Raising a lower bound with many small moment matrices: one Si–H σ bond and one unpaired electron of the radical C=C[SiH2] with its Si–H8 bond stretched to 3.40 Å

The radical C₂H₅Si (SMILES C=C[SiH2], with its heavy atoms numbered from the left), with its Si–H8 bond stretched from 1.45 to 3.40 Å. We keep 3 electrons in 3 localized ROHF/cc-pVDZ orbitals of the doublet, and freeze the other 28. Filled in the mean field: 1 = σ(Si–H8). Half filled: 2 = p(Si). Empty: 3 = σ*(Si–H8).

Let a_p and b_p remove an up and a down electron from orbital p, and E_pq = a_p†a_q + b_p†b_q. Then H = Σ h_pq E_pq + ½ Σ (pq|rs) (E_pq E_rs − δ_qr E_ps) is defined by these rounded integrals, with h_pq = h_qp and (pq|rs) = (qp|rs) = (rs|pq). Any others are set to zero. That can drop small repulsion integrals, apart from their mean field, which we add to h. With that and the rounding, this H is only a model of the active space. Energies are in millihartree.
h11 = −862, h22 = −688, h33 = −766, h13 = −14
(11|11) = 350, (11|22) = 211, (11|33) = 336, (22|22) = 330, (22|33) = 252, (33|33) = 352
(12|12) = 14, (13|13) = 138, (23|23) = 14
(11|13) = −56, (22|13) = 76, (33|13) = −20
(12|23) = 12

E₀ is the lowest energy of this finite-basis H for 3 electrons with total spin 1/2. ⟨H⟩ is linear in the moments γ_pq = ⟨E_pq⟩ and Γ(pq|rs) = ⟨E_pq E_rs⟩ − δ_qr γ_ps, the spin-free one- and two-electron reduced density matrices (RDMs). As H is real, we can take the state to be real, with γ_pq = γ_qp and Γ(pq|rs) = Γ(rs|pq) = Γ(qp|sr). Minimizing ⟨H⟩ over all values of the moments that meet a chosen set of necessary conditions is a semidefinite program, and gives a lower bound (the variational 2-RDM method, or bootstrap).

Our operators are the excitations E_pq, the triplet excitations M_pq = √6 b_p†a_q, the singlet pairs S_pq = b_q a_p + b_p a_q, the triplet pairs T_pq = √6 a_q a_p, the hole pairs S† and T†, and c_p = √2 a_p and c†. The square roots only clear fractions. Averaging a state over all directions of its spin leaves γ and Γ unchanged, so we always do so, for trial states too. Then γ and Γ determine the averages of our operators' products. Normal ordering gives
⟨E_pq†E_rs⟩ = δ_pr γ_qs + Γ(qp|rs)
⟨M_pq†M_rs⟩ = 3δ_pr γ_qs − Γ(qp|rs) − 2Γ(qs|rp)
⟨S_pq†S_rs⟩ = Γ(pr|qs) + Γ(ps|qr)
For holes, add 2δ_pq w_rs + 2δ_rs w_pq − δ_ps w_rq − δ_rq w_ps to each Γ(pq|rs), where w = δ − γ.

The N-representability conditions that we impose are:
- Sum rules, two for the number of electrons and one for the total spin: R = Σ γ_pp − 3, R_pq = Σ_r Γ(pq|rr) − 2γ_pq and V = Σ Γ(pq|qp) are zero.
- Box bounds: 0 ≤ γ_pp ≤ 2, 0 ≤ Γ(pp|qq) ≤ 4, and any other γ is within ±1 and Γ within ±2.
- ⟨A†A⟩ ≥ 0 for each single operator A above.
- The square O†O has ⟨O†O⟩ ≥ 0 for every real combination O of the operators in a chosen basis, so that their moment matrix ⟨A†B⟩ is positive semidefinite. It has a block for each type of operator, and the constant 1 counts as type E. Complete blocks give the P (S, T), Q (S†, T†) and G (E, M) conditions.

This H is small enough to diagonalize, so we do that first. To make a trial state, we take the main kets of the exact lowest state, and optimize and round their amplitudes. This trial state, which we don't normalize, gives an upper bound. In its kets, pq creates the singlet pair a_p†b_q† + a_q†b_p†, pp creates a_p†b_p†, and a lone p creates a_p†.
ψ = 50|11 2⟩ − 21|33 2⟩ − 11|12 3⟩ − 3|13 2⟩
Its energy is U ≈ −1717.202, and its correlation energy, counted from its first ket, is 63. The orbitals hold 1.66, 1.00 and 0.34 electrons. By the gap we mean U minus the lower bound, and by a gain or loss a rise or fall of the lower bound. We also solve with complete blocks beforehand, and use that bound and E₀ to judge our progress and decide when to stop.

We start with an empty basis. The bound is then −2718.

Small matrices are cheaper than large ones, so instead of enlarging that basis we now choose small sets of operators of one type, and require each set's own moment matrix to be positive semidefinite. Sets may overlap. A step can start a new set, extend one, or merge two, and its cost is the number of new entries below the diagonal. At each step we look for moves that would rule out the current minimizer, and shortlist them by cheap estimates that use ψ. We try each candidate by solving again, and keep the one that gains most for its cost. Those that we show or work through are picked afterwards: the best of each sort of move, and a random sample of the others. Choices are made before rounding, and ties or very near ties are broken arbitrarily. Gains, losses and computed bounds follow from the rounded gaps, so a very small gain or loss shows as zero. Moments, matrix entries, weights and other diagnostics are each rounded from unrounded values, so they can disagree in the last digits, or show as zero when small. Numbers are computed in floating point unless they are called proved. Proved bounds are rounded outwards, and the windows between them come from the printed numbers, as do percentages. By the minimizer we mean the optimal moments, taken near their analytic centre if they aren't unique.

The dual solution is a certificate: it writes ⟨H⟩ as the bound plus nonnegative terms, such as weighted squares. A term's slack is its value in ψ, so the slacks add up to the gap and show where the bound, or ψ, falls short. In a tight certificate, an operator's square can therefore have a large weight only if the operator nearly annihilates ψ. A certificate's split into squares isn't unique, so squares that we quote in different places can come from different splits.

Step 1. The gap is 1001. We try 22 candidates, and show 6.
Terms with most slack, taking at most one from each block: 164(2 + Γ(13|22)) has 335; 100(2 − Γ(11|13)) has 193; 138(2 + Γ(13|13)) has 184.
The off-diagonal moments that lower the minimizer's energy most, relative to ψ, are Γ(13|22) = −2 (0.05 in ψ; coefficient 152 in ⟨H⟩, counting every term with this moment), Γ(11|13) = 2 (0.08 in ψ; coefficient −112 in ⟨H⟩), Γ(13|13) = −2 (−0.67 in ψ; coefficient 138 in ⟨H⟩) and Γ(13|33) = 2 (−0.03 in ψ; coefficient −40 in ⟨H⟩).
The minimizer has Γ(13|33) = 2 (−0.03 in ψ; coefficient −40 in ⟨H⟩), γ33 = 0, Γ(11|33) = 0, Γ(13|31) = 0 and Γ(33|33) = 0. For O = M13 + M33,
⟨O†O⟩ = [3γ33 − 2Γ(11|33) − Γ(13|31)] + [3γ33 − 3Γ(33|33)] − 6Γ(13|33) = 0.00 + 0.00 − 12.00 = −12.00, against 1.3 in ψ.
candidate | a violated O | ⟨O†O⟩ | in ψ | cost | gain
start {E11, E13} | E13 − 0.5 E11 | −2.0 | 1.0 | 1 | 203
start {E13, E22} | E13 + 0.8 E22 | −2.6 | 1.0 | 1 | 283
start {M11, M13} | M11 + M13 | −6.0 | 0.94 | 1 | 59
start {M12, M32} | M12 − 0.8 M32 | −7.7 | 1.5 | 1 | 148
start {M13, M33} | M13 + M33 | −12 | 1.3 | 1 | 77
start {S11, S13} | S13 − 0.6 S11 | −3.4 | 1.0 | 1 | 174
We start {E13, E22}.

Step 2. The gap is 718. We try 21 candidates, and show 6.
The minimizer has Γ(11|13) = 2 (0.08 in ψ; coefficient −112 in ⟨H⟩), Γ(11|11) = 0 (1.59 in ψ), Γ(11|33) = 0.31 and Γ(13|31) = 0.31. For O = S11 − 0.9 S13,
⟨O†O⟩ = 2Γ(11|11) + 0.81[Γ(11|33) + Γ(13|31)] − 3.6Γ(11|13) = 0.00 + 0.50 − 7.20 = −6.70, against 2.9 in ψ.
candidate | a violated O | ⟨O†O⟩ | in ψ | cost | gain
add E11 to {E13, E22} | E11 − E13 | −4.1 | 3.3 | 2 | 282
add E31 to {E13, E22} | E13 + 0.9 E31 + 0.7 E22 | −4.3 | 1.0 | 2 | 274
start {M12, M23} | M12 − M23 | −9.0 | 0.91 | 1 | 36
start {M13, M33} | M33 + 0.9 M13 | −6.9 | 1.1 | 1 | 34
start {S11, S13} | S11 − 0.9 S13 | −6.7 | 2.9 | 1 | 135
start {S11, S33} | S11 + 0.9 S33 | −6.2 | 1.2 | 1 | 180
We start {S11, S33}.

Step 3. The gap is 538. We try 20 candidates, and show 6.
Slack in each block or other part of the certificate, leaving out any that rounds to zero: box bounds 384, single operators 8, E 123, S 23.
The minimizer has Γ(11|13) = 2 (0.08 in ψ; coefficient −112 in ⟨H⟩), Γ(11|11) = 1.16, Γ(11|33) = 0 and Γ(13|31) = 0. For O = S13 − 0.8 S11,
⟨O†O⟩ = [Γ(11|33) + Γ(13|31)] + 1.28Γ(11|11) − 3.2Γ(11|13) = 0.00 + 1.48 − 6.40 = −4.92, against 1.8 in ψ.
candidate | a violated O | ⟨O†O⟩ | in ψ | cost | gain
add the constant to {E13, E22} | E13 + 0.9 E22 − 1 | −2.9 | 0.29 | 2 | 161
add S13 to {S11, S33} | S13 − 0.8 S11 | −4.9 | 1.8 | 2 | 261
start {E21, E32} | E21 + E32 | −2.8 | 1.8 | 1 | 34
start {M12, M23} | M12 − M23 | −9.4 | 0.91 | 1 | 37
start {S11, S13} | S13 − 0.8 S11 | −4.9 | 1.8 | 1 | 135
start {S11†, S13†} | S13† − 0.7 S11† | −1.9 | 0.19 | 1 | 46
We start {S11, S13}.

Step 4. The gap is 403. We try 20 candidates, and show 9.
Terms with most slack: 52(2 − Γ(13|33)) has 105; the square of E13 + 0.77 E22 with weight 92 has 87.
Off the diagonal, the energy is lowered most by Γ(13|33) = 2 (−0.03 in ψ; coefficient −40 in ⟨H⟩), Γ(13|22) = −0.48 (0.05 in ψ; coefficient 152 in ⟨H⟩) and Γ(12|32) = −2 (0.00 in ψ; coefficient 24 in ⟨H⟩).
candidate | a violated O | ⟨O†O⟩ | in ψ | cost | gain
merge {S11, S33} and {S11, S13} | S13 − 0.9 S33 | −5.6 | 0.58 | 1 | 126
add S13 to {S11, S33} | S13 − 0.9 S33 | −5.6 | 0.58 | 2 | 126
start {E12, E23} | E12 + 0.8 E23 | −2.7 | 0.39 | 1 | 45
start {E12, E32} | E12 + 0.9 E32 | −3.1 | 0.24 | 1 | 45
start {E31, E33} | E31 − E33 | −3.3 | 2.2 | 1 | 57
start {M12, M21} | M12 − 0.8 M21 | −7.7 | 2.0 | 1 | 24
start {M13, M22} | M13 − 0.9 M22 | −5.4 | 2.0 | 1 | 36
start {M13, M33} | M33 + 0.9 M13 | −10 | 1.1 | 1 | 98
start {S22, S33} | S22 + 0.8 S33 | −5.5 | 0.36 | 1 | 26
We merge {S11, S33} and {S11, S13}.

Step 5. The gap is 276.7. We try 19 candidates, and show 5.
Terms with most slack: the square of E13 + 0.7 E22 with weight 99 has 83; 24(2 + Γ(12|32)) has 48; 24(2 + Γ(12|23)) has 38.
Off the diagonal, the energy is lowered most by Γ(13|22) = −0.47 (0.05 in ψ; coefficient 152 in ⟨H⟩), Γ(12|32) = −2 (0.00 in ψ; coefficient 24 in ⟨H⟩) and Γ(11|13) = 0.47 (0.08 in ψ; coefficient −112 in ⟨H⟩).
candidate | a violated O | ⟨O†O⟩ | in ψ | cost | gain
add S22 to {S11, S13, S33} | S13 + S22 | −7.7 | 0.01 | 3 | 101.6
start {E21, E32} | E32 + 0.9 E21 | −2.1 | 1.6 | 1 | 28.2
start {M23, M32} | M23 − M32 | −8.0 | 2.9 | 1 | 18.7
start {S12, S23} | S23 + 0.9 S12 | −3.9 | 0.31 | 1 | 56.7
start {S22, S33} | S22 + 0.9 S33 | −6.1 | 0.46 | 1 | 26.3
We start {S12, S23}.

Step 6. The gap is 220.0. We try 18 candidates, and show 5.
candidate | a violated O | ⟨O†O⟩ | in ψ | cost | gain
add S22 to {S11, S13, S33} | S13 + S22 | −7.7 | 0.01 | 3 | 103.0
start {S13, S22} | S13 + S22 | −7.7 | 0.01 | 1 | 47.6
start {S22, S33} | S22 + 0.9 S33 | −6.2 | 0.46 | 1 | 27.4
start {S11†, S13†} | S11† − S13† | −2.4 | 0.44 | 1 | 59.6
start {S11†, S22†} | S11† + 0.9 S22† | −6.1 | 0.56 | 1 | 25.0
We start {S11†, S13†}.

Step 7. The gap is 160.4. We try 18 candidates, and show 4.
Slack by part: box bounds 104, single operators 8, E 36, S 10, S† 2.
Terms with most slack: 24(2 + Γ(12|32)) has 48; the square of E13 + 0.73 E22 with weight 41 has 36.
candidate | a violated O | ⟨O†O⟩ | in ψ | cost | gain
add S22† to {S11†, S13†} | S13† + 0.9 S22† | −6.4 | 0.01 | 2 | 70.9
start {E21, E32} | E21 + E32 | −2.3 | 1.8 | 1 | 26.9
start {S13, S22} | S13 + S22 | −7.7 | 0.01 | 1 | 47.6
start {S22†, S33†} | S22† + 0.8 S33† | −3.7 | 2.0 | 1 | 15.8
We start {S13, S22}.

Step 8. The gap is 112.8. We try 18 candidates, and show 6.
Terms with most slack: the square of E13 + 0.73 E22 with weight 41 has 36; 14(2 + Γ(12|12)) has 28; 14(2 + Γ(23|23)) has 28.
Off the diagonal, the energy is lowered most by Γ(13|22) = −0.54 (0.05 in ψ; coefficient 152 in ⟨H⟩), Γ(13|31) = −0.32 (−0.05 in ψ; coefficient 138 in ⟨H⟩) and Γ(13|13) = −0.89 (−0.67 in ψ; coefficient 138 in ⟨H⟩).
candidate | a violated O | ⟨O†O⟩ | in ψ | cost | gain
merge {S11, S13, S33} and {S13, S22} | S22 + 0.8 S33 | −5.5 | 0.36 | 2 | 55.9
add S33 to {S13, S22} | S22 + 0.8 S33 | −5.5 | 0.36 | 2 | 26.4
add S33† to {S11†, S13†} | S11† + 0.5 S33† | −1.0 | 0.02 | 2 | 49.8
start {E12, E21} | E12 + 0.8 E21 | −2.7 | 0.84 | 1 | 23.4
start {M31, M33} | M33 + 0.4 M31 | −0.65 | 1.2 | 1 | 10.4
start {S22, S33} | S22 + 0.8 S33 | −5.5 | 0.36 | 1 | 26.1
We merge {S11, S13, S33} and {S13, S22}.

Step 9. The gap is 56.9. We try 18 candidates, and show 6.
Terms with most slack: the square of E13 + 0.73 E22 with weight 40 has 36; the square of S33 + 0.67 S11 − 0.48 S13 + 0.21 S22 with weight 50 has 8.
The minimizer has γ22 = 0.729 (1.00 in ψ), Γ(12|23) = 0.17 (−0.40 in ψ; coefficient 24 in ⟨H⟩), Γ(12|21) = −0.729 and Γ(23|32) = 0.11. For O = E12 − 0.2 E32,
⟨O†O⟩ = [γ22 + Γ(12|21)] + 0.04[γ22 + Γ(23|32)] − 0.4Γ(12|23) = 0.000 + 0.034 − 0.068 = −0.034, against 0.45 in ψ.
candidate | a violated O | ⟨O†O⟩ | in ψ | cost | gain
add E11 to {E13, E22} | E22 + 0.7 E13 − 0.3 E11 | −0.16 | 0.45 | 2 | 7.0
add E33 to {E13, E22} | E13 + 0.7 E22 − 0.2 E33 | −0.071 | 0.79 | 2 | 2.5
add S33† to {S11†, S13†} | S11† + 0.5 S33† | −1.0 | 0.02 | 2 | 49.0
start {E12, E32} | E12 − 0.2 E32 | −0.034 | 0.45 | 1 | 0.2
start {M13, M31, M33} | M33 + 0.7 M31 − 0.6 M13 | −1.3 | 1.5 | 3 | 17.2
start {S13†, S33†} | S13† − 0.4 S33† | −0.41 | 0.65 | 1 | 18.5
We add S33† to {S11†, S13†}.

Step 10. The gap is 7.94. We try 16 candidates, and show 6.
Terms with most slack: the square of S12† with weight 10 has 2.6; the square of S23 + 0.66 S12 with weight 18 has 2.5; the square of S22 + 0.69 S33 − 0.61 S13 + 0.45 S11 with weight 18 has 0.9.
candidate | a violated O | ⟨O†O⟩ | in ψ | cost | gain
add S22† to {S11†, S13†, S33†} | S11† + S22† + 0.4 S33† | −0.51 | 0.001 | 3 | 0.96
start {E12, E21} | E12 + 0.2 E21 | −0.031 | 0.29 | 1 | 0.29
start {M11, M31} | M11 + 0.1 M31 | −0.021 | 0.19 | 1 | 0.23
start {M31, M33} | M33 − 0.1 M31 | −0.021 | 0.19 | 1 | 0.23
start {S11†, S22†, S33†} | S11† + S22† + 0.4 S33† | −0.51 | 0.001 | 3 | 0.96
start {S12†, S23†} | S12† + 0.4 S23† | −0.25 | 0.076 | 1 | 3.14
We start {S12†, S23†}.

Step 11. The gap is 4.80. We try 15 candidates, and show 4.
Terms with most slack: the square of S12† + 0.48 S23† with weight 15 has 1.1; the square of M33 with weight 5.4 has 1.0; the square of M11 with weight 5.1 has 0.9.
The minimizer has Γ(23|32) = −0.201 (−0.14 in ψ; coefficient 14 in ⟨H⟩), Γ(12|12) = −0.156 (0.00 in ψ; coefficient 14 in ⟨H⟩), Γ(12|21) = −0.811 (−0.74 in ψ; coefficient 14 in ⟨H⟩), γ11 = 1.668, γ13 = 0.055, γ22 = 1, γ33 = 0.332, Γ(12|23) = −0.379 and Γ(12|32) = −0.009. For O = E23 + 0.4 E12 + 0.4 E21,
⟨O†O⟩ = [γ33 + Γ(23|32)] + 0.16[γ22 + Γ(12|21)] + 0.16[γ11 + Γ(12|21)] + 0.8Γ(12|32) + 0.8[γ13 + Γ(12|23)] + 0.32Γ(12|12) = 0.1310 + 0.0302 + 0.1371 − 0.0072 − 0.2592 − 0.0499 = −0.0180, against 0.11 in ψ.
candidate | a violated O | ⟨O†O⟩ | in ψ | cost | gain
add S22† to {S11†, S13†, S33†} | S11† + S22† + 0.4 S33† | −0.48 | 0.001 | 3 | 0.85
start {E12, E21, E23} | E23 + 0.4 E12 + 0.4 E21 | −0.018 | 0.11 | 3 | 0.22
start {M11, M31} | M11 + 0.06 M31 | −0.018 | 0.17 | 1 | 0.16
start {S11†, S22†} | S22† + 0.4 S11† | −0.11 | 0.090 | 1 | 0.56
We start {S11†, S22†}.

Step 12. The gap is 4.24. We try 12 candidates, and show 6.
The minimizer has Γ(12|21) = −0.81 (−0.74 in ψ; coefficient 14 in ⟨H⟩). For A = E12, B = E32 and C = E21,
⟨A†A⟩ = γ22 + Γ(12|21) = 0.1905
⟨A†B⟩ = Γ(12|23) = −0.3862, ⟨B†B⟩ = γ22 + Γ(23|32) = 0.8000
⟨A†C⟩ = Γ(12|12) = −0.0648, ⟨B†C⟩ = Γ(12|32) = −0.006, ⟨C†C⟩ = γ11 + Γ(12|21) = 0.86
So O = A + 0.5B + 0.08C has ⟨O†O⟩ = −0.0010, against 0.080 in ψ.
candidate | a violated O | ⟨O†O⟩ | in ψ | cost | gain
merge {S11†, S13†, S33†} and {S11†, S22†} | S11† + S22† + 0.4 S33† | −0.18 | 0.001 | 2 | 0.29
add S13† to {S11†, S22†} | S13† − S22† − 0.3 S11† | −0.0069 | 0.018 | 2 | 0.09
add S33† to {S11†, S22†} | S11† + S22† + 0.4 S33† | −0.18 | 0.001 | 2 | 0.29
start {E12, E21, E32} | E12 + 0.5 E32 + 0.08 E21 | −0.0010 | 0.080 | 3 | 0.01
start {M11, M33} | M11 + 0.8 M33 | −0.0090 | 0.38 | 1 | 0.02
start {M13, M22, M31} | M13 − 0.4 M31 − 0.1 M22 | −0.054 | 0.077 | 3 | 1.10
We start {M13, M22, M31}.

We stop here, because the gap meets our target of 3.34. We did try 7 more candidates, which would have gained up to 0.30, but we leave them out. We end with 7 sets and 16 entries, for which the bound is −1720.34 and the gap is 3.14:
set | loss if removed
E13, E22 | 0.00
M13, M22, M31 | 1.10
S12, S23 | 1.08
S11, S13, S22, S33 | 241.9
S11†, S13†, S33† | 96.9
S12†, S23† | 1.57
S11†, S22† | 0.28
Merging all the sets of each type would take 34 entries and leave a gap of 2.843.

Completing every block, which gives all of P, Q and G, would leave a gap of 2.803. Adding the T1 and T2 conditions as well, ⟨O†O + OO†⟩ ≥ 0 for every cubic O, would leave 0.027.

For a proof in whole numbers, we take the conditions that we chose, and leave out operators or split blocks wherever that loses little. We then search for whole numbers near their sum-of-squares certificate for 10⟨H⟩, by lattice reduction and simulated annealing, having found nothing good enough for 4⟨H⟩. Each Gram matrix Z below is given by its lower triangle. It is positive semidefinite, since in Gaussian elimination no pivot is negative, and a zero pivot has only zeros beside it, and so Σ Z_AB ⟨A†B⟩ ≥ 0.

M13: 194
M31: −80 33
M22: −34 14 6
Pivots: 194, 0.01, 0

S23: 83
S12: 34 14
Pivots: 83, 0.07

S13: 641
S22: 60 236
S33: −273 35 156
S11: −154 26 87 49
Pivots: 641, 230, 24, 0.02

S13†: 932
S11†: −456 359
S33†: −157 138 54
Pivots: 932, 136, 0.005

S12†: 92
S23†: 46 23
Pivots: 92, 0

S22†: 44
S11†: 9 2
Pivots: 44, 0.16

Sum rules: −4425 R + 913 R11 + 1320 R13 + 1091 R22 + 1323 R33 + 17 V
Subtract the averages of all these from 10⟨H⟩. For example, these coefficients of 10⟨H⟩ split as follows:
Γ(11|13): −1120 = −616 (S) − 1824 (S†) + 1320 (sum rules)
Γ(12|21): 140 = 14 (S) + 92 (S†) + 34 (sum rules)
Γ(12|23): 240 = 80 (M) + 68 (S) + 92 (S†)
Γ(13|13): 1380 = 480 (M) + 348 (S) + 552 (S†)
Γ(13|31): 1380 = −227 (M) + 641 (S) + 932 (S†) + 34 (sum rules)
The remainder is −17205 + 5Γ(11|33), which by the box bounds is at least −17205.
So E₀ ≥ −17205/10. The computed bound was −1720.34, so this shorter proof gives up 0.16.

With the trial state, we have proved −1720.50 ≤ E₀ ≤ −1717.20, a window of 3.30, or 5.2% of ψ's correlation energy. Our earlier diagonalization gave E₀ ≈ −1717.23, so the lower bound is off by 3.27 and the upper by 0.03.